4-state Potts model on the fcc lattice, with J₁, J₂ and J₃

The infinite fcc lattice consists of the integer points (x, y, z) with x + y + z even, with metric R² = x² + y² + z². Each site has one of 4 colours s, and H = Σ J δ(sᵢ, sⱼ), counting each pair once, with couplings labelled by symmetry class.

class | R² | example | pairs per site
1 | 2 | (0,0,0) to (1,1,0) | 6
2 | 4 | (0,0,0) to (2,0,0) | 3
3 | 6 | (0,0,0) to (2,1,1) | 12

Bound the ground-state energy per site, E₀, for (J₁, J₂, J₃) = (−10, 5, 3), (2, 1, 1), (4, 3, −1), (3, 2, 1), (−12, −4, 5) and (−3, 2, 1).

With spatial averages P = ⟨δ(sᵢ, sⱼ)⟩, the energy per site is E = 6J₁P₁ + 3J₂P₂ + 12J₃P₃. An inequality that holds in every state of a small cluster can be averaged over all the cluster's symmetry images. That makes it a linear constraint on these moments in any configuration, periodic or not. Below, a, b, c, … are the values on a cluster's sites, in order, and brackets give the classes of their pairs. Each step adds a constraint that the last optimum violates, and minimizes E again. The steps were picked from a wider search, with the final certificate known.

For (−10, 5, 3), E = −60P₁ + 15P₂ + 36P₃. Term by term, E ≥ −60 at the moments (P₁, P₂, P₃) = (1, 0, 0).
On the triangle a (0,0,0), b (1,1,0), c (−1,0,1) [ab, ac in class 1; bc in 3], weights −1, 1, 1 give ⟨Σ N²⟩ = 3 − 4P₁ + 2P₃ ≥ 1, or L₁ = 1 − 2P₁ + P₃ ≥ 0. Here N is the total weight of the sites of one colour, and 4 integers with a given sum have the least Σ N² when as equal as possible. It was −1 at the last optimum; now linear programming gives E ≥ −30 at (1/2, 0, 0).
On the tetrahedron a (0,0,0), b (2,0,0), c (1,1,0), d (1,2,1) [ac, bc, cd in 1; ab in 2; ad, bd in 3], weights 1, 1, −1, 1 give ⟨Σ N²⟩ = 4 − 6P₁ + 2P₂ + 4P₃ ≥ 1+1, or L₂ = 1 − 3P₁ + P₂ + 2P₃ ≥ 0. It was −1/2; now E ≥ −24 at (1, 0, 1).
On (0,0,0), (2,0,0), (1,1,0) [ac, bc in 1; ab in 2], weights 1, 1, −1 give ⟨Σ N²⟩ = 3 − 4P₁ + 2P₂ ≥ 1, or L₃ = 1 − 2P₁ + P₂ ≥ 0. It was −1; now E ≥ −23 at (2/3, 1/3, 1/3).
On a (2,1,−1), b (0,0,0), c (1,1,0), d (0,2,0), e (2,1,1) [ac, bc, cd, ce in 1; ae, bd in 2; ab, ad, be, de in 3], weights 1, 1, −2, 1, 1 give ⟨Σ N²⟩ = 8 − 16P₁ + 4P₂ + 8P₃ ≥ 1+1, or L₄ = 3 − 8P₁ + 2P₂ + 4P₃ ≥ 0. It was −1/3; now E ≥ −45/2 at (1/2, 1/2, 0).
On the centred triangle a (0,1,−1), b (−1,−1,0), c (0,0,0), d (1,0,1) [ac, bc, cd in 1; ab, ad, bd in 3], weights 1, 1, −1, 1 give ⟨Σ N²⟩ = 4 − 6P₁ + 6P₃ ≥ 1+1, or L₅ = 1 − 3P₁ + 3P₃ ≥ 0. It was −1/2; now E ≥ −43/2 at (1/2, 1/6, 1/6).
The certificate is E + 43/2 = 6L₂ + (9/2)L₄ + 2L₅, in which no term is negative. From above, a search of periodic cells suggests colour 1 at (0,0,0), (0,−1,1), (0,1,1), (0,0,2); colour 2 at (0,−2,0), (1,−1,0), (0,2,2), (0,1,3); colour 3 at (1,1,0), (0,2,0), (2,2,0), (1,3,0); otherwise colour 4, with periods (1,0,1), (2,4,−2), (−2,4,2) (16-site cell). Per cell 52 of 96, 12 of 48 and 40 of 192 pairs are alike, and the moments are (13/24, 1/4, 5/24), so −43/2 ≤ E₀ ≤ −85/4. The gap, 6·(1/24) = 1/4, comes from L₂ = 1/24. The search did not close it.
Relative to the ordering energy (a uniformly random configuration’s energy minus this one’s), −9/4 + 85/4 = 19, the gap went 204%, 46%, 14%, 9.2%, 6.6%, 1.3%, and dropping one constraint widens it to 3.9% (L₂), 9.2% (L₄) or 6.6% (L₅). The simpler choice of colour 1 where x + y − z ≡ 0 mod 3; colour 2 for 2; otherwise colour 3 (3-site cell) has moments (1/2, 0, 1/4), so the certificate's nonzero term is L₅ = 1/4, and it lies 2·(1/4) = 1/2 above the lower bound.

For (2, 1, 1), E = 12P₁ + 3P₂ + 12P₃. With L₁ to L₅, E ≥ 0 at (0, 0, 0).
On a (0,0,0), b (1,1,0), c (2,1,1), d (1,2,1), e (0,0,2) [ab, bc, bd, cd in 1; ae in 2; ac, ad, be, ce, de in 3], unit weights give ⟨Σ N²⟩ = 5 + 8P₁ + 2P₂ + 10P₃ ≥ 4+1+1+1, or L₆ = −1 + 4P₁ + P₂ + 5P₃ ≥ 0. It was −1; now E ≥ 12/5 at (0, 0, 1/5).
On a (0,0,0), b (2,0,0), c (1,1,0), d (1,0,1), e (0,1,1) [ac, ad, ae, bc, bd, cd, ce, de in 1; ab in 2; be in 3], unit weights give ⟨Σ N²⟩ = 5 + 16P₁ + 2P₂ + 2P₃ ≥ 4+1+1+1, or L₇ = −1 + 8P₁ + P₂ + P₃ ≥ 0. It was −4/5; now E ≥ 8/3 at (1/9, 0, 1/9).
On a (2,1,−1), b (0,0,0), c (0,2,0), d (1,0,1), e (2,1,1) [bd, de in 1; ae, bc in 2; ab, ac, ad, be, cd, ce in 3], unit weights give ⟨Σ N²⟩ = 5 + 4P₁ + 4P₂ + 12P₃ ≥ 4+1+1+1, or L₈ = −1 + 2P₁ + 2P₂ + 6P₃ ≥ 0. It was −1/9; now E ≥ 27/10 at (1/10, 1/10, 1/10).
On a (1,0,−1), b (1,−1,0), c (0,0,0), d (2,0,0), e (0,1,1), f (2,1,1) [ab, ac, ad, bc, bd, ce, df in 1; cd, ef in 2; ae, af, be, bf, cf, de in 3], unit weights give ⟨Σ N²⟩ = 6 + 14P₁ + 4P₂ + 12P₃ ≥ 4+4+1+1, or L₉ = −2 + 7P₁ + 2P₂ + 6P₃ ≥ 0. It was −1/2; now E ≥ 3 at (0, 1, 0).
The certificate is E − 3 = (3/2)L₉ + (3/2)P₁ + 3P₃. Take colour 1 at (0,0,0); colour 2 at (0,1,1); colour 3 at (1,0,1); otherwise colour 4, with periods (2,0,0), (0,2,0), (0,0,2) (4-site cell). Per cell 0 of 24, 12 of 12 and 0 of 48 pairs are alike, which matches the optimum, so E₀ = 3.
Relative to the ordering energy, 27/4 − 3 = 15/4, the gap went 80%, 16%, 8.9%, 8.0%, 0, and dropping one constraint reopens it to 8.0% (L₉). For general couplings the multipliers are 3J₂/2 on L₉, (12J₁ − 21J₂)/2 on P₁ and 12J₃ − 9J₂ on P₃. Varying J₃ alone, the proof holds for J₃ ≥ 3/4.

For (4, 3, −1), E = 24P₁ + 9P₂ − 12P₃. With L₁ to L₉, E ≥ −12 at (0, 0, 1).
On (0,0,0), (2,0,0), (1,2,1) [ab in 2; ac, bc in 3], weights 1, 1, −1 give ⟨Σ N²⟩ = 3 + 2P₂ − 4P₃ ≥ 1, or L₁₀ = 1 + P₂ − 2P₃ ≥ 0. It was −1; now E ≥ −5 at (0, 1/3, 2/3).
On the tetrahedron a (0,−1,−1), b (2,0,0), c (1,1,0), d (1,0,1) [bc, bd, cd in 1; ab, ac, ad in 3], weights −1, 1, 1, 1 give ⟨Σ N²⟩ = 4 + 6P₁ − 6P₃ ≥ 1+1, or L₁₁ = 1 + 3P₁ − 3P₃ ≥ 0. It was −1; now E ≥ −28/9 at (2/27, 0, 11/27).
On a (1,−1,0), b (0,0,0), c (2,0,0), d (1,1,0), e (1,0,1) [ab, ac, ae, bd, be, cd, ce, de in 1; ad, bc in 2], unit weights give ⟨Σ N²⟩ = 5 + 16P₁ + 4P₂ ≥ 4+1+1+1, or L₁₂ = −1 + 8P₁ + 2P₂ ≥ 0. It was −11/27; now E ≥ −5/2 at (1/8, 0, 11/24).
On the sites of L₆, weights −1, 1, 1, 1, −1 give ⟨Σ N²⟩ = 5 + 4P₁ + 2P₂ − 10P₃ ≥ 1, or L₁₃ = 2 + 2P₁ + P₂ − 5P₃ ≥ 0. It was −1/24; now E ≥ −12/5 at (1/8, 0, 9/20).
On the regular octahedron a (1,0,−1), b (1,−1,0), c (0,0,0), d (2,0,0), e (1,1,0), f (1,0,1) [ab, ac, ad, ae, bc, bd, bf, ce, cf, de, df, ef in 1; af, be, cd in 2], unit weights give ⟨Σ N²⟩ = 6 + 24P₁ + 6P₂ ≥ 4+4+1+1, or L₁₄ = −2 + 12P₁ + 3P₂ ≥ 0. It was −1/2; now E ≥ −8/5 at (1/6, 0, 7/15).
On the sites of L₉, weights 1, 1, 1, 1, −1, −1 give ⟨Σ N²⟩ = 6 + 6P₁ + 4P₂ − 12P₃ ≥ 1+1, or L₁₅ = 2 + 3P₁ + 2P₂ − 6P₃ ≥ 0. It was −3/10; now E ≥ −1 at (1/6, 0, 5/12).
The certificate is E + 1 = (3/2)L₁₄ + 2L₁₅ + (1/2)P₂. Take colour 1 where 3x + 5y − z ≡ 0 mod 12; colour 2 for 10; colour 3 for 6, 8; otherwise colour 4 (6-site cell). Per cell 4 of 36, 4 of 18 and 32 of 72 pairs are alike, and the moments are (1/9, 2/9, 4/9), so −1 ≤ E₀ ≤ −2/3. The gap, 2·(1/9) + (1/2)·(2/9) = 1/3, comes from L₁₅ = 1/9 and P₂ = 2/9. The search did not close it.
Relative to the ordering energy, 21/4 + 2/3 = 71/12, the gap went 192%, 73%, 41%, 31%, 29%, 16%, 5.6%, and dropping one constraint widens it to 18% (L₁₄) or 16% (L₁₅). The simpler choice of colour 1 at (0,0,0); colour 2 at (0,1,1); colour 3 at (1,1,0); otherwise colour 4, with periods (1,0,1), (1,2,−1), (−1,2,1) (4-site cell) has moments (1/6, 0, 1/6), so the certificate's nonzero term is L₁₅ = 3/2, and it lies 2·(3/2) = 3 above the lower bound.

For (3, 2, 1), E = 18P₁ + 6P₂ + 12P₃. With L₁ to L₁₅, E ≥ 14/3 at (1/6, 0, 5/36).
On a (0,1,−1), b (2,1,−1), c (0,0,0), d (2,0,0), e (1,1,0), f (1,0,1), g (1,2,1) [ac, ae, bd, be, ce, cf, de, df, ef, eg in 1; ab, cd, fg in 2; ad, af, ag, bc, bf, bg, cg, dg in 3], unit weights give ⟨Σ N²⟩ = 7 + 20P₁ + 6P₂ + 16P₃ ≥ 4+4+4+1, or L₁₆ = −3 + 10P₁ + 3P₂ + 8P₃ ≥ 0. It was −2/9; now E ≥ 5 at (1/6, 0, 1/6).
The certificate is E − 5 = (1/4)L₁₄ + (3/2)L₁₆ + (3/4)P₂. Take colour 1 at (0,0,0); colour 2 at (0,1,1); colour 3 at (1,1,0); otherwise colour 4, with periods (1,0,1), (1,2,−1), (−1,2,1) (4-site cell). Per cell 4 of 24, 0 of 12 and 8 of 48 pairs are alike, which matches the optimum, so E₀ = 5.
Relative to the ordering energy, 9 − 5 = 4, the gap went 8.3%, 0, and dropping one constraint reopens it to 3.1% (L₁₄) or 8.3% (L₁₆). As P₁ = 1/6 + (1/12)L₁₄ − (1/4)P₂, any configuration within ε of E₀ has 1/6 − (1/3)ε ≤ P₁ ≤ 1/6 + (1/3)ε.

For (−12, −4, 5), E = −72P₁ − 12P₂ + 60P₃. With L₁ to L₁₆, E ≥ −40 at (2/3, 1, 1/3).
On (0,0,0), (2,0,0), (0,1,1) [ac in 1; ab in 2; bc in 3], weights −1, 1, 1 give ⟨Σ N²⟩ = 3 − 2P₁ − 2P₂ + 2P₃ ≥ 1, or L₁₇ = 1 − P₁ − P₂ + P₃ ≥ 0. It was −1/3; now E ≥ −36 at (2/3, 2/3, 1/3).
The certificate is E + 36 = 12L₁ + 12L₅ + 12L₁₇. Take colour 1 where z ≡ 0, 1 mod 4; otherwise colour 2 (4-site cell). Per cell 16 of 24, 8 of 12 and 16 of 48 pairs are alike, which matches the optimum, so E₀ = −36.
Relative to the ordering energy, −6 + 36 = 30, the gap went 13%, 0, and dropping one constraint reopens it to 3.3% (L₁), 20% (L₅) or 13% (L₁₇). For general couplings the multipliers are −6J₁ − 12J₃ on L₁, 2J₁ + J₂ + 8J₃ on L₅ and −3J₂ on L₁₇. Varying J₂ alone, the proof holds for −16 ≤ J₂ ≤ 0. Below −16 the structure is beaten by colour 1 everywhere, with moments (1, 1, 1).

For (−3, 2, 1), E = −18P₁ + 6P₂ + 12P₃. With L₁ to L₁₇, E ≥ −6 at (1/2, 0, 1/4).
The certificate is E + 6 = 6L₂. Take colour 1 where x + y − z ≡ 0 mod 3; colour 2 for 2; otherwise colour 3 (3-site cell). Per cell 9 of 18, 0 of 9 and 9 of 36 pairs are alike, which matches the optimum, so E₀ = −6.
Relative to the ordering energy, 6, dropping one constraint reopens the gap to 8.3% (L₂). For general couplings the multipliers are 6J₁ + 24J₃ on L₂, −3J₁ − 9J₃ on L₄ and 3J₂ − 6J₃ on P₂. Varying J₂ alone, the proof holds for J₂ ≥ 2.

The searches whose results were kept took 7 s.